Casimir inequalities for the spin-(1, 3/2) Heisenberg comb

Each cell n ∈ ℤ has spins aₙ and bₙ of lengths 1 and 3/2 (ħ = 1), and

H = Σₙ [aₙ·aₙ₊₁ + 2 aₙ·bₙ].

Bound the ground-state energy per cell, e, in exact rationals by adding angular momenta.

Bounds and percentage ranges are rounded outwards (lower ends down, upper ends up), but a fraction's decimal after ≈ is rounded to the nearest. The gap and percentages come from the printed bounds.

Averaged over n, let x = ⟨aₙ·aₙ₊₁⟩ and y = ⟨aₙ·bₙ⟩, so that e = x + 2y. A block here is two groups of spins, with one coupling inside each and one between them. The pairs in a group of total length A add up to [A(A + 1) − Σs(s + 1)]/2, and groups of lengths A ≥ B have a scalar product in [−B(A + 1), AB]. A block's lowest level is a linear inequality on the means, and a linear program combines these.

Single bonds give x ≥ −2 and y ≥ −5/2, so e ≥ −2 − 5 = −7.

Blocks of three spins:
- a₁·(b₁ + a₂) ≥ −1×(5/2 + 1), so x + y ≥ −7/2 (the last optimum had −9/2).
Then e = (x + y) + y ≥ −7/2 − 5/2 = −6. An optimal point is x = −1, y = −5/2. Such blocks of four, five or six gain nothing in x and y alone.

All two-group blocks of up to six among seven consecutive spins (ordered a₁, b₁, a₂, …), with 10 unknowns, stay at −6.

From above, take products of blocks in which two groups at full length are coupled to their least total spin. The projection theorem gives the moments, and a bond between blocks has their product. Periods of 1, 2, 3 and 4 cells were searched.
- Single spins, repeated every two cells: point a₁, b₂ up and b₁, a₂ down. Then x = −1 and y = −3/2, so e ≤ −4.
- Pairs, repeated every two cells: couple b₁ with a₁ to total spin ½, pointing up, so that ⟨a₁·b₁⟩ = −5/2, ⟨bᶻ₁⟩ = 5/6 and ⟨aᶻ₁⟩ = −1/3; likewise b₂ with a₂, pointing down. Then x = −1/9 and y = −5/2, so e ≤ −46/9 ≈ −5.1111.
- Up to five spins: nothing lower was found.

Numerically, locally translation-invariant density matrices on 7 spins certify e ≥ −5.507 (3 s for the best cluster tried), and a matrix-product state of bond dimension 32 certifies e ≤ −5.467 (1 s). The gap between the rational bounds −6 and −46/9 is 0.889, about 16% of |e| ≈ 5.467. By the numerical bounds, the rational lower bound's own error is 55 to 60% of that gap.

The matrix-product state has x = −0.712 and y = −2.378 (uncertified). Its excess over −6 is the sum of each inequality's slack times its multiplier:

inequality | slack | multiplier | product
x + y ≥ −7/2 | 0.410 | 1 | 0.410
y ≥ −5/2 | 0.122 | 1 | 0.122

These products, from the rounded means, add up to 0.532.

With coupling J on the y bonds, e = x + Jy. Other blocks then matter too:
- a₂·(a₁ + a₃) ≥ −1×(2 + 1), so x ≥ −3/2.
- a₂·(a₁ + b₂ + a₃) ≥ −1×(7/2 + 1), so 2x + y ≥ −9/2.

J | optimal x, y | e ≥
0 to 1/2 | −3/2, −3/2 | −3/2 − (3/2)J
1/2 to 4 | −1, −5/2 | −1 − (5/2)J